The head of the 1 ← 0 band of ⁸⁹Y³⁵Cl

For the ¹Σ⁺ state of ⁸⁹Y³⁵Cl, let ρ = r/(2.411 Å) > 0 be the scaled bond length and z = 1 − 1/ρ. At rotational quantum number J, in cm⁻¹,

H_J = 0.1156(−d²/dρ² + J(J + 1)/ρ²) + V, V = 303200z² − 362000z³ − 379000z⁴ + 54000z⁵ + 22000000z⁶.

The constant B = 0.1156 belongs to the reduced mass 25.097 u. V was fitted to CCSD(T)/def2-TZVPP energies from 2.18 to 2.71 Å (rms error 1 cm⁻¹ about its unrounded minimum) and made to keep a single well outside that range; the rounded numbers define H_J.

Its eigenvalues are E(v, J), v = 0, 1, …. The R branch has lines R(J) = E(1, J + 1) − E(0, J). Find a J at which they stop rising and turn back, and prove it. All claims are about this model, not about experiment.

Bounds, including derived ones, are rounded outwards (lower ones down, upper ones up). Widths come from the rounded bounds, not all of which are printed.

An uncertified grid solution has rotational constants B₀ = 0.1153647 and B₁ = 0.1148929. With m = J + 1 the lines are then near 371.91 + 0.2302576m − 0.0004718m², highest at J ≈ 243.0. The centrifugal term −4Dm³, with D = 0.1156²/303200 = 4.41×10⁻⁸, moves this to 216.49, and the grid's own lines peak at J = 211. A proof needs opposite signs for

R(211) − R(210) = E(1, 212) − E(1, 211) − E(0, 211) + E(0, 210),
R(212) − R(211) = E(1, 213) − E(1, 212) − E(0, 212) + E(0, 211).

Upper bounds alone decide neither. Sharp lower bounds up to v = 1 need a rough one on v = 2. Sturm's theorem gives V ≥ 242000(z + 0.0026)² − 9 on z < 1. This Kratzer potential has the exact levels 242000·1.0026²·(1 − g/n²) − 9, with g = 242000/0.1156 = 2093425.61 and n = v + ½ + √(g + (J + ½)²). Hence E(2, 210) ≥ 5845.7 (n = 1464.599810), E(2, 211) ≥ 5892.5 (n = 1464.744116), E(2, 212) ≥ 5939.5 (n = 1464.889092) and E(2, 213) ≥ 5986.7 (n = 1465.034737).

At J = 212, the 2 functions ρ^(1571.3 + k) exp(−1540ρ), k = 0, 1, have Ritz values θ = 5305.889, 5656.225, rounded up. The residuals (H − θᵢ)φᵢ of the Ritz vectors have the Gram matrix

G ≈ [25.88, −11.75; −11.75, 99.33].

The distances to 5939.5 are d = 633.6, 283.3. Lehmann's lower bounds are the eigenvalues of the matrix form of Temple's formula,

θᵢδᵢⱼ − Gᵢⱼ/√(dᵢdⱼ) ≈ [5305.848, 0.028; 0.028, 5655.874],

namely E(0, 212) ≥ 5305.847 and E(1, 212) ≥ 5655.874.

The table's first two rows take their upper bounds from ρ^1571.3 to ρ^1572.3, times exp(−1540ρ), and each later row adds one power at either end. Widths of enclosures are relative to 2B = 0.2312, the spacing of lines near the band's origin. Bounds that are not printed are kept to 7 decimals. Lehmann's times leave out optimizing the Kratzer potential and the exponents.

lower bounds | width of E(0, 212) | width of E(1, 212) | R(211) − R(210) | R(212) − R(211) | time
Kratzer | 6790% | 17700% | [−57, 57] | [−57, 57] | 200 ms
Lehmann, 2 functions | 18% | 152% | [−0.41, 0.40] | [−0.40, 0.42] | 30 ms
Lehmann, 4 functions | 0.081% | 145% | [−0.34, 0.34] | [−0.34, 0.34] | 20 ms
Lehmann, 6 functions | 0.0059% | 0.12% | [0.00024, 0.00084] | [−0.00099, −0.00043] | 30 ms
Lehmann, 8 functions | 4.3×10⁻⁵% | 0.0015% | [0.0005335, 0.0005400] | [−0.0007196, −0.0007119] | 30 ms
Lehmann, 10 functions | 4.3×10⁻⁵% | 4.3×10⁻⁵% | [0.0005367, 0.0005371] | [−0.0007156, −0.0007152] | 40 ms

Both signs are first decided with 6 functions. The last row gives

J | E(0, J) | E(1, J + 1) | R(J)
210 | [5211.6295772, 5211.6295773] | [5609.1170322, 5609.1170323] | [397.4874549, 397.4874551]
211 | [5258.6436592, 5258.6436593] | [5656.1316511, 5656.1316512] | [397.4879918, 397.4879920]
212 | [5305.8645032, 5305.8645033] | [5703.3517797, 5703.3517798] | [397.4872764, 397.4872766]

So the R branch of ⁸⁹Y³⁵Cl turns back at J = 211, about 25.6 cm⁻¹ above the band's origin. The rigid estimate 243.0 is 32 lines too late, and the corrected one, 216.49, is 5 lines too late.

Gaps and ratios use the printed bounds unless stated. Intermediate decimals and uncertified values are each rounded from full precision, but the formula for the lines and both estimates of J use the printed constants.